The Hartree–Fock weight in 3-methylindole, from energy moments

3-Methylindole, C₉H₉N, has the SMILES Cc1c[nH]c2ccccc12, whose order numbers its heavy atoms. Its heavy atoms are held planar, with these (x, y, z) in Å and their images under x → −x: C1 (0, −1.27, −2.45), C2 (0, −0.14, −1.47), C3 (0, 1.20, −1.75), N4 (0, 1.94, −0.58), C5 (0, 1.07, 0.50), C6 (0, 1.32, 1.87), C7 (0, 0.22, 2.73), C8 (0, −1.09, 2.23), C9 (0, −1.34, 0.86), C10 (0, −0.25, −0.03), H on C1 (0.88, −1.92, −2.33), H on C1 (0, −0.90, −3.49). The other hydrogens lie on the outer bisectors, with C–H = 1.09 Å and N–H = 1.01 Å. π means odd in x. Ĥ is the Coulomb Hamiltonian of 8 of its 12 valence π electrons (62 electrons in all are frozen) in 8 orbitals: π₃² π₄² π₅² π₆² of Hartree–Fock (RHF) in 6-31G, and the lowest 4 of the 5 virtual π combinations closest to the STO-3G space. Its rounded integrals define a finite-basis problem, not the continuum one. Energies are in mEh, with totals counted from E(RHF) = −400.356 Eh. The Fock levels are π₃ −460 (22% on C8), π₄ −370, π₅ −298 (28% on C8), π₆ −273 (22% on C2), π₇ 210 (23% on C9), π₈ 261 (31% each on C5 and C8), π₉ 334 (31% on C2) and π₁₀ 477 (20% on C10). Percentages are uncertified weights of orbitals on atoms and, below, of vectors in excitations i → a of the RHF determinant (only the largest are listed).

ψ is the lowest of 1764 ¹A′ states (in Cs), with energy E₀. Bound w = |⟨Φ|ψ⟩|², for the RHF determinant Φ, from its Lanczos coefficients a_k (diagonal) and b_k, which encode its energy moments, and a sharp floor under the second level. Bounds are rounded outwards. Widths are taken from the printed bounds; other table entries, intermediate steps and diagnostics use unrounded values.

As exceptions, (V/D)², the share of the variance and the share of the slack come from the printed numbers.

The second ¹A′ level (44% π₅ → π₇), rounded down, is β = 161. A verified Cholesky factorization of Ĥ − β plus a rank-one term proves that only ψ lies below it (this step needs the whole matrix, and is not timed below). So w is Φ's whole weight below 161. These are the heaviest excitations in ψ, each with the norm V and mean energy D of its part of ĤΦ, and the first-order weight (V/D)² (all uncertified):
excitation | coupling V | energy D | (V/D)² | weight in ψ
π₅ π₆ → π₇ π₈ | 74 | 725 | 0.010 | 0.012
π₄ π₆ → π₇ π₉ | 71 | 906 | 0.0061 | 0.011
π₅² → π₈² | 67 | 671 | 0.010 | 0.011
π₆² → π₇² | 54 | 601 | 0.0081 | 0.0097
π₃ π₅ → π₈ π₁₀ | 61 | 1176 | 0.0027 | 0.0056

Their V² make up 36% of the variance, b₁² = 244.89². With a₁ = 0, Cantelli's inequality gives w ≥ 161²/(161² + 244.89²) ≈ 0.301. Next, a₂ = 848.00, so the Ritz values are 424 ∓ √(424² + 244.89²) = −65.64 and 913.64. As E₀ is below the first, averaging (Ĥ − 913.64)² in Φ gives w ≤ (244.89² + 913.64²)/979.28² ≈ 0.933 (Gauss). For the other side, the pivots of the Lanczos matrix minus β start from d₁ = −161, with d₂ = 848.00 − 161 + 244.89²/161 = 1059.5. Closing the chain with a* = β + b₂²/d₂ = 161 + 401.49²/1059.5 = 313.1 makes β an eigenvalue, with the levels −105.5, 161 and 1105.6 (Gauss–Radau) and the lowest eigenvector (1, −0.4308, 0.4131). No spectrum with these moments has less weight below β (Chebyshev–Markov–Stieltjes), so w ≥ 1/(1 + 0.4308² + 0.4131²) ≈ 0.737.

Repeating this for 8 steps (8 ms to find a_k and b_k), the lowest levels also enclose E₀ (Lehmann, Ritz). The last column uses the uncertified w = 0.8980:
k | a_k | b_k | d_k | a* | E₀ ≥ | E₀ ≤ | w ≥ | w ≤ | width/(1 − w)
1 | 0 | 245 | −161 | −211 | −372.5 | 0 | 0.301 | 1 | 6.9
2 | 848 | 401 | 1059 | 313 | −105.5 | −65.6 | 0.737 | 0.933 | 1.9
3 | 1328 | 622 | 1015 | 543 | −82.6 | −74.2 | 0.853 | 0.910 | 0.56
4 | 1658 | 739 | 1115 | 651 | −78.2 | −76.1 | 0.884 | 0.902 | 0.18
5 | 1973 | 823 | 1323 | 673 | −77.07 | −76.56 | 0.8940 | 0.8991 | 0.050
6 | 2111 | 852 | 1438 | 666 | −76.78 | −76.66 | 0.8970 | 0.8984 | 0.014
7 | 1897 | 880 | 1231 | 789 | −76.720 | −76.686 | 0.89769 | 0.89813 | 0.0043
8 | 2032 | 905 | 1243 | 820 | −76.704 | −76.693 | 0.89790 | 0.89805 | 0.0015

At k = 3, 79% of the slack is in the lower bound, whose spectrum puts 0.080 at 161. The true second level has no weight, and the heaviest excited levels have 0.0032 at 439 (28% π₃ → π₈), 0.0054 at 455 (8.9% π₃ → π₉) and 0.027 at 464 (22% π₅ π₆ → π₇ π₈), uncertified. Lowering β to 42 or −29 would leave w ≥ 0.743 or 0.384. Knowing E₀ = −76.70 would give Eckart's w ≥ 161/237.70 ≈ 0.677, and Gordon's w ≤ 1/(1 + (76.70/244.89)²) ≈ 0.911, and then [0.870, 0.901] at k = 2, [0.8920, 0.8986] at k = 3 and [0.8966, 0.8982] at k = 4.